Four strictly correlated electrons in a harmonic wire

On a continuous line, ρ is the density of oscillator levels of unit length, occupied by 1 in n = 0, 1 in n = 1, 1 in n = 2 and 1 in n = 3. Pairs at distance d repel with w = exp(−d/4). V is the least mean repulsion of any plan, a joint distribution of the four positions with density ρ.

Bounds on the repulsion are rounded outwards (lower ones down, upper ones up), but the terms of a sum to the nearest. Gaps come from the printed numbers.

Let N(x) be the mean number to the left of x. For falling, convex w, Seidl's plan is optimal (Colombo, De Pascale and Di Marino): draw t uniformly from (0, 1), and put the electrons where N(x) = t, t + 1, t + 2 and t + 3. It keeps the count in every interval as steady as whole numbers allow. Here the electrons' territories meet at x = −1.14, 0.00 and 1.14.

To bound its energy, cut t into K equal slices. Since w is convex, a pair's mean repulsion in a slice is at least w at its mean distance (Jensen), and at most the chord of w there, drawn across all distances that the positions' ranges allow (w at the least, if they are unbounded). For K = 5, with the chords from unrounded positions:
t | ranges of the positions | mean positions | repulsion ≥ | ≤
0 to 0.2 | −∞ to −2.23, −1.14 to −0.89, 0.00 to 0.23, 1.14 to 1.41 | −2.54, −1.01, 0.12, 1.27 | 0.6822 + 0.5143 + 0.3858 + 0.7539 + 0.5655 + 0.7501 ≥ 3.651 | 3.839
0.2 to 0.4 | −2.23 to −1.91, −0.89 to −0.66, 0.23 to 0.45, 1.41 to 1.66 | −2.06, −0.78, 0.34, 1.53 | 0.7261 + 0.5488 + 0.4076 + 0.7558 + 0.5613 + 0.7427 ≥ 3.742 | 3.750
0.4 to 0.6 | −1.91 to −1.66, −0.66 to −0.45, 0.45 to 0.66, 1.66 to 1.91 | −1.7825, −0.5574, 0.5574, 1.7825 | 0.7362 + 0.5571 + 0.4101 + 0.7568 + 0.5571 + 0.7362 ≥ 3.753 | 3.760
0.6 to 0.8 | −1.66 to −1.41, −0.45 to −0.23, 0.66 to 0.89, 1.91 to 2.23 | −1.53, −0.34, 0.78, 2.06 | 0.7427 + 0.5613 + 0.4076 + 0.7558 + 0.5488 + 0.7261 ≥ 3.742 | 3.750
0.8 to 1 | −1.41 to −1.14, −0.23 to 0.00, 0.89 to 1.14, 2.23 to ∞ | −1.27, −0.12, 1.01, 2.54 | 0.7501 + 0.5655 + 0.3858 + 0.7539 + 0.5143 + 0.6822 ≥ 3.651 | 3.839

Averaging over the slices, with the last upper bound standing for V in gap/V:
K | V ≥ | V ≤ | gap/V | time
1 | 3.70 | 4.86 | 31% | 0.03 s
2 | 3.70 | 4.06 | 9.7% | 0.04 s
5 | 3.7078 | 3.7876 | 2.2% | 0.07 s
20 | 3.7088 | 3.7198 | 0.30% | 0.2 s
100 | 3.70905 | 3.71053 | 0.040% | 1 s
500 | 3.709084 | 3.709315 | 0.0062% | 7 s

The dual certificate is the Kantorovich potential u, whose slope at x is the leftward force from the other electrons when one is at x. With u(−∞) = 0, uncertified and from unrounded positions:
x | ρ | N(x) | the others | u′ | u
−3 | 0.058 | 0.013 | −1.1, 0.0, 1.2 | 0.36 | 1.46
−2.5 | 0.29 | 0.090 | −1.0, 0.1, 1.3 | 0.40 | 1.65
−2 | 0.69 | 0.337 | −0.7, 0.4, 1.6 | 0.42 | 1.85
−1.5 | 0.79 | 0.726 | −0.3, 0.8, 2.1 | 0.43 | 2.07
−1 | 0.80 | 1.110 | −2.4, 0.1, 1.3 | 0.15 | 2.24
−0.5 | 0.94 | 1.554 | −1.7, 0.6, 1.9 | 0.14 | 2.32
0.5 | 0.94 | 2.446 | −1.9, −0.6, 1.7 | −0.14 | 2.32
1 | 0.80 | 2.890 | −1.3, −0.1, 2.4 | −0.15 | 2.24
1.5 | 0.79 | 3.274 | −2.1, −0.8, 0.3 | −0.43 | 2.07
2 | 0.69 | 3.663 | −1.6, −0.4, 0.7 | −0.42 | 1.85
2.5 | 0.29 | 3.910 | −1.3, −0.1, 1.0 | −0.40 | 1.65
3 | 0.058 | 3.987 | −1.2, 0.0, 1.1 | −0.36 | 1.46